Lowest level of an octomino with free and hard walls

A B C
D E ·
F G H

In the union of these 8 unit squares, a particle has the energy ∫|∇ψ|² + ∮αψ², so that ∂ψ/∂n + αψ = 0 on the boundary. Here α = ∞ (hard, ψ = 0) along the bottom of FGH, the top of ABC and the top of H; and α = 0 (free, or Neumann) on every other wall. Bound the lowest eigenvalue λ, in the continuum. Which shared edges matter most to the lower bound?

Bounds are rounded outwards (lower ones down, upper ones up). Gaps and losses come from the printed bounds.

Along a straight run of squares, the energy per unit probability is at least the lowest level of an interval with the same length and end coefficients.

direction | runs | length | α at the ends | level ≥
along x | ABC, FGH | 3 | 0, 0 | 0
along x | DE | 2 | 0, 0 | 0
along y | ADF, BEG | 3 | ∞, ∞ | 1.096
along y | C | 1 | 0, ∞ | 2.467
along y | H | 1 | ∞, ∞ | 9.869

No square's two runs are cheaper than A's, so slicing gives λ ≥ 1.096.

From above, try a piecewise bilinear ψ with these corner values:

 0  0  0  0
18 15 10  5
18 14  0  0
 0  0  0  0

Summed over A to H, ∫|∇ψ|² = (1656 + 1000 + 400 + 76 + 804 + 1576 + 784 + 0)/6 = 3148/3 and ∫ψ² = (3276 + 1900 + 700 + 9544 + 3804 + 3088 + 784 + 0)/36 = 5774/9. So λ ≤ 4722/2887 ≤ 1.636.

Hersch's method gives each shared edge its own number p, and adds p∫ψ² over that edge to the energy on one side and −p∫ψ² on the other, which changes nothing in total. Each square then separates into intervals with these Robin coefficients at their ends (α at walls), and λ is at least the lowest square's level. The table gives each interval's two coefficients and its ground state, with rounded constants and coordinates measured within the square, and adds up the exact levels, each rounded down.

square | x ends: ground state | y ends: ground state | level ≥
A | (0, 0.11): cos(0.326x) | (−0.58, ∞): sin(1.08(1−y)) | 0.106 + 1.159 = 1.265
B | (−0.11, 0.87): cos(0.725x + 0.15) | (−0.74, ∞): sin(0.861(1−y)) | 0.526 + 0.740 = 1.266
C | (−0.87, 0): cosh(1.09(1−x)) | (0, ∞): cos(πy/2) | −1.191 + 2.467 = 1.276
D | (0, 0.21): cos(0.443x) | (0.59, 0.58): cos(1.03y − 0.52) | 0.196 + 1.064 = 1.260
E | (−0.21, 0): cosh(0.475(1−x)) | (0.97, 0.74): cos(1.22y − 0.67) | −0.226 + 1.484 = 1.258
F | (0, 0.14): cos(0.366x) | (∞, −0.59): sin(1.06y) | 0.133 + 1.133 = 1.266
G | (−0.14, 2.91): sin(1.09(1−x) + 0.36) | (∞, −0.97): sin(0.299y) | 1.178 + 0.089 = 1.267
H | (−2.91, 0): cosh(2.93(1−x)) | (∞, ∞): sin(πy) | −8.566 + 9.869 = 1.303

Hence λ ≥ 1.258, set by E. Subdividing tightens this. Each row below uses the optimal p on its grid for the lower bound, and Rayleigh–Ritz with piecewise biquadratic functions for the upper one. Graded parts grow as 1:3:5:… from both ends.

parts per side | numbers p | functions | lower | upper | gap/upper | time
1 | 9 | 30 | 1.262 | 1.400 | 9.9% | 8 ms
2 equal | 50 | 126 | 1.282 | 1.377 | 6.9% | 20 ms
4 graded | 228 | 510 | 1.311 | 1.356 | 3.3% | 40 ms
8 graded | 968 | 2046 | 1.328 | 1.348 | 1.5% | 0.1 s
16 graded | 3984 | 8190 | 1.3361 | 1.3442 | 0.60% | 0.5 s

The undivided squares give 1.262 with optimal p. Here one edge at a time is held at p = 0, a plain Neumann cut, and the others are re-optimized.

edge | size of its best p | λ ≥ | loss
E–G | 0.97 | 1.003 | 0.259
B–E | 0.74 | 1.051 | 0.211
D–F | 0.59 | 1.065 | 0.197
A–D | 0.58 | 1.068 | 0.194
G–H | 2.92 | 1.156 | 0.106
B–C | 0.88 | 1.202 | 0.060
D–E | 0.21 | 1.236 | 0.026
F–G | 0.14 | 1.260 | 0.002
A–B | 0.11 | 1.261 | 0.001

The largest p, 2.92 at G–H, isn't the most needed: its two squares hold 5.2% of the best trial state, and those of E–G hold 28%.